Pairing of 10 active electrons in levels of a periodic 4×4 tight-binding lattice: quasi-spin bounds

The model keeps five levels at ε = 0, 2, 4, 6, 8 (in model units), with room for Ω = 1, 4, 6, 4, 1 time-reversed pairs. All 10 electrons are paired (seniority 0). With p_j pairs in level j, and S₊ = Σ S_j₊ creating a pair in any state,
H = 4 p₂ + 8 p₃ + 12 p₄ + 16 p₅ − G S₊S₋, G = 2.5.
Bound the lowest energy E in this sector.

Bounds are rounded outwards (lower ones down, upper ones up), and the terms that go into them to the safe side. Gaps come from the printed numbers, unless stated otherwise.

The levels are quasi-spins 1/2, 2, 3, 2, 1/2, with S_j₊S_j₋ = p_j(Ω_j − p_j + 1). The Fermi sea p = (1, 4, 0, 0, 0) gives E ≤ 16 − 2.5·(1·1 + 4·1) = 3.5. The total quasi-spin is ≤ 8, so its Casimir gives S₊S₋ ≤ 5·12 = 60 and E ≥ 16 − 2.5·60 = −134. The state φ that attains 60 fills each level to 5/16, and has energy (5/16)·128 − 150 ≤ −110.0.

Pair vibrations (RPA). Close the lowest two levels, with five pairs and energy 16. Let b = S_j₋/√Ω_j above and S_j₊/√Ω_j below. Then b†b is at most the number of excitations and [b, b†] ≤ 1, so Bogoliubov's sum of squares for true bosons, if stable, still bounds H from below. Give the bosons the coupling 0.17, and bound the other 2.33 of G by the Casimir. The modes solve
1/z + 4/(z − 4) + 6/(8 − z) + 4/(12 − z) + 1/(16 − z) = 1/0.17.
At z = 5.65 the left side is at most 0.1770 + 2.4243 + 2.5532 + 0.6300 + 0.0967 < 1/0.17, so this chemical potential is stable, and the roots below that are ≤ 0.18 and 5.65. Their shifts from the closed levels give the zero-point energy, so E ≥ 16 − (0.18 − 0) − (5.65 − 4) − 2.33·60 ≥ −125.7.

Schur complement. The state φ draws 5 of 16 places without replacement, so its energy variance is (5·11/15)·[1280/16 − (128/16)²] ≤ 58.67. Orthogonal to φ the quasi-spin is ≤ 7, so S₊S₋ ≤ 4·11 and H ≥ 16 − 2.5·44 = −94. The lower root of (−110 − E)(−94 − E) = 58.67 gives E ≥ −113.08.

Two-level pieces. Write H as a sum of four pieces, each with one step of the spectrum and a share of G, so that E is at least the sum of their minima. With q pairs above level k, a piece is tridiagonal in q, for two quasi-spins that Perron–Frobenius makes maximal.
k | piece | quasi-spins | q | lowest ≥
1 | 4 q − 0.5 S₊S₋ | 1/2, 15/2 | 4 to 5 | −11.75
2 | 4 q − 0.9 S₊S₋ | 5/2, 11/2 | 0 to 5 | −41.17
3 | 4 q − 0.8 S₊S₋ | 11/2, 5/2 | 0 to 5 | −42.69
4 | 4 q − 0.3 S₊S₋ | 15/2, 1/2 | 0 to 1 | −17.26
Piece 1 has diagonal (−8.5, −7.5) and off-diagonal −0.5·(√55). Shifted by 11.75, its pivots are 3.25, 0.019 > 0.
Piece 2 has diagonal (−4.5, −13.1, −18.1, −19.5, −17.3, −11.5) and off-diagonal −0.9·(√55, √160, √243, 16, √175). Shifted by 41.17, its pivots are 36.7, 26.9, 18.2, 10.9, 4.81, 0.22 > 0.
Piece 4 has diagonal (−16.5, −10.7) and off-diagonal −0.3·(√55). Shifted by 17.26, its pivots are 0.760, 0.047 > 0.
Summing all four, E ≥ −112.87.

Barta. No off-diagonal element of H is positive, so E is at least the least local energy Hψ/ψ of any ψ > 0. With the amplitude Π x_j^p_j on each placement of the 5 pairs, Hψ/ψ = Σ 2ε_j p_j − G[5 + (Σ p_j/x_j)(Σ (Ω_j − p_j) x_j)]. For x = 1, 0.904, 0.8126, 0.739, 0.6785, the five lowest of the 59 fillings p and the highest are
(1, 0, 4, 0, 0): 32 − 2.5·(5 + 5.92248·8.8757) ≥ −111.916
(0, 0, 5, 0, 0): 40 − 2.5·(5 + 6.15309·9.0631) ≥ −111.916
(1, 4, 0, 0, 0): 16 − 2.5·(5 + 5.42478·8.5101) ≥ −111.914
(0, 0, 1, 4, 0): 56 − 2.5·(5 + 6.64334·9.3575) ≥ −111.913
(0, 0, 0, 4, 1): 64 − 2.5·(5 + 6.88656·9.4916) ≥ −111.912
(0, 3, 0, 1, 1): 40 − 2.5·(5 + 6.14561·8.9966) ≥ −110.724
So E ≥ −111.916.

The projected BCS state (S₁₊ + 0.9 S₂₊ + 0.81 S₃₊ + 0.74 S₄₊ + 0.67 S₅₊)⁵|0⟩/5! has a squared norm of about 600, the t⁵ coefficient of (1 + t) (1 + 0.81 t)⁴ (1 + 0.6561 t)⁶ (1 + 0.5476 t)⁴ (1 + 0.4489 t). It has ⟨p⟩ ≈ 0.412, 1.43, 1.85, 1.08, 0.230 and, from unrounded values, Σ 2ε_j⟨p_j⟩ ≤ 37.1103 and ⟨S₊S₋⟩ ≥ 59.42848, so E ≤ 37.1103 − 2.5·59.42848 ≤ −111.460. Barta's least and greatest local energies Hψ/ψ for a converged ψ > 0 (59 components, 10 ms) give −111.463 ≤ E ≤ −111.462, with ⟨p⟩ ≈ 0.412, 1.43, 1.86, 1.07, 0.230. That upper bound is a gain of 114.962 on the sea, of which this projected state misses 0.0017%.

The column G = 2.5 gives the gap from each lower bound above to −111.462, as a share of that gain. The other two use their own gains, and retuned, unrounded bounds.
method | G = 0.625 | G = 2.5 | G = 10 | time
Casimir | 115% | 20% | 4.5% | <1 ms
bosons | 63% | 12% | 2.9% | 0.1 s
Schur | 74% | 1.4% | 0.012% | <1 ms
two-level pieces | 19% | 1.2% | 0.069% | 40 ms
Barta | 9.0% | 0.39% | 0.022% | 30 ms